Sturmian bounds for LiH₁₄¹⁶⁺ as a capped heptagonal antiprism

Nuclei 1–7 (charge 1) are at height z = 0.48, 0.92 from the z axis, at azimuths 0°, 360/7°, …, 2160/7°; nuclei 8–14 (charge 1) are at height z = −0.48, 0.92 from the z axis, at azimuths 180/7°, 540/7°, …, 2340/7°; nucleus 15 (charge 3) is at (0,0,1.12). They are held fixed. An electron in ℝ³, at distances r₁, …, r₁₅ from them, has H = −½Δ − 1/r₁ − … − 1/r₁₄ − 3/r₁₅ in atomic units. We enclose its ground energy E.

Bounds are rounded outwards (lower ones down, upper ones up), and the ratios Mv/v up for E's lower bound and down for its upper one. Gaps and percentages of −E come from the printed bounds.

The point group C₇v makes the sites within {1–7} and {8–14} equivalent. The table gives the distances Rᵢⱼ, the potential of the other charges Zⱼ, and ⟨H⟩ (rounded up) in each nucleus's own 1s orbital. Distances, overlaps and matrices are shown rounded, but used unrounded.
site | to 1–7 | to 8–14 | to 15 | Σ Zⱼ/Rᵢⱼ | 1s energy
1 | 0.798 (×2), 1.44 (×2), 1.79 (×2) | 1.04 (×2), 1.50 (×2), 1.92 (×2), 2.08 | 1.12 | 12.5 | −10.4
8 | 1.04 (×2), 1.50 (×2), 1.92 (×2), 2.08 | 0.798 (×2), 1.44 (×2), 1.79 (×2) | 1.85 | 11.4 | −9.86
15 | 1.12 (×7) | 1.85 (×7) | – | 10.0 | −14.5
Site 15 gives E ≤ −14.5, and merging all 17 units of charge gives E ≥ −144.5.

In the inner product of −½Δ + k²/2, k/rᵢ = Σₙ Pᵢₙ/n, where Pᵢₙ projects on the n² Sturmians of shell n about site i (hydrogen orbitals, all with exponent k). So H ≥ −k²/2 exactly when K = Σ ZᵢPᵢₙ/n is at most k (Birman–Schwinger). Past shell N, replacing 1/n by 1/(N+1) raises K and gives a lower bound on E, while replacing it by 0 gives an upper bound. As Σₙ Pᵢₙ = 1, either leaves a finite matrix.

For N = 1, K ≤ 8.5 + ½Σ ZᵢPᵢ₁, and that sum's nonzero eigenvalues are those of Mᵢⱼ = S(Rᵢⱼ)Zⱼ, with the overlap S(R) = (1+kR)e^(−kR). For a positive v, the top one lies between the least and greatest (Mv)ᵢ/vᵢ (Collatz–Wielandt). At k = 10.1, S(0.798) = 0.0029 and the rest are under 0.0005. With v = 1 the greatest ratio is 3.002. So K ≤ 8.5 + 3.002/2 ≤ 10.1, and E ≥ −51.005.
For the upper bound, K ≥ Σ ZᵢPᵢ₁. At k = 3.2, S(0.798) = 0.276, S(1.04) = 0.154, S(1.12) = 0.127, S(1.44) = 0.056, S(1.50) = 0.048, S(1.79) = 0.022, S(1.85) = 0.019, S(1.92) = 0.016 and S(2.08) = 0.010. Here are M, with its columns summed over equivalent sites, and a v:
M | 1–7 | 8–14 | 15 | v | Mv/v
1 | 1.708 | 0.445 | 0.381 | 1 | 3.232
8 | 0.445 | 1.708 | 0.056 | 0 | –
15 | 0.889 | 0.132 | 3 | 4 | 3.222
So K reaches 3.222 ≥ 3.2, and E ≤ −5.12.

More shells, with k tuned, give these bounds in interval arithmetic. Only functions invariant under C₇v are needed, as the ground state is positive.
N | functions | tail 17/(N+1) | lower | upper | gap/(−E) | time
1 | 3 | 17/2 | −50.1 | −5.2 | 295% | 20 ms
2 | 11 | 17/3 | −29.4 | −7.7 | 143% | 20 ms
3 | 26 | 17/4 | −21.3 | −10.5 | 71% | 20 ms
4 | 50 | 17/5 | −17.6 | −12.8 | 32% | 20 ms
6 | 133 | 17/7 | −15.61 | −14.73 | 5.8% | 40 ms
8 | 277 | 17/9 | −15.36 | −15.04 | 2.1% | 80 ms
12 | 821 | 17/13 | −15.257 | −15.163 | 0.62% | 0.6 s
16 | 1816 | 1 | −15.236 | −15.195 | 0.27% | 3.5 s
From N = 8 to 16 the gap falls like N^−3.0. The upper bound passes site 15's −14.5 by N = 6. An uncertified Ritz calculation in 495 Gaussians gives −15.219.

A cut only misprices the weight beyond it. Here, uncertified, are the N = 16 trial state's weights ⟨Pᵢₙ⟩ in percent, the Gaussians' ⟨1/rᵢ⟩ = −∂E/∂Zᵢ, and the same derivative of the N = 2 lower bound.
site | n=1 | 2 | 3 | 4 | 5 | 6 | 7 | n>7 | ⟨1/rᵢ⟩ | at N=2
1 | 2.7 | 11.7 | 26.8 | 32.3 | 17.5 | 3.7 | 1.7 | 3.6 | 1.00 | 2.55
8 | 0.3 | 2.0 | 7.2 | 16.8 | 25.0 | 23.3 | 12.1 | 13.3 | 0.657 | 2.55
15 | 45.3 | 28.1 | 16.1 | 7.9 | 2.2 | 0.3 | <0.1 | 0.1 | 2.29 | 7.66
So ⟨−½Δ⟩ ≈ −15.22 + 7×1.00 + 7×0.657 + 3×2.29 ≈ 3.2. Cutting only some sites from 12 shells to 2 drops the lower bound from −15.26 to −21.01 for {8–14} (38% of −E), −18.60 for {1–7} (22%) and −15.40 for {15} (0.92%).

Changing the charge of {8–14}, at N = 12:
charge | E
0.25 | [−12.004, −11.932]
0.5 | [−13.058, −12.970]
0.75 | [−14.137, −14.042]
1 | [−15.257, −15.163]
1.25 | [−16.444, −16.364]
1.5 | [−17.757, −17.701]
E is concave in it, with slope −7⟨1/r₈⟩. So the chords from 1 to 0.25 and 1.25 prove 0.60 ≤ ⟨1/r₈⟩ ≤ 0.732.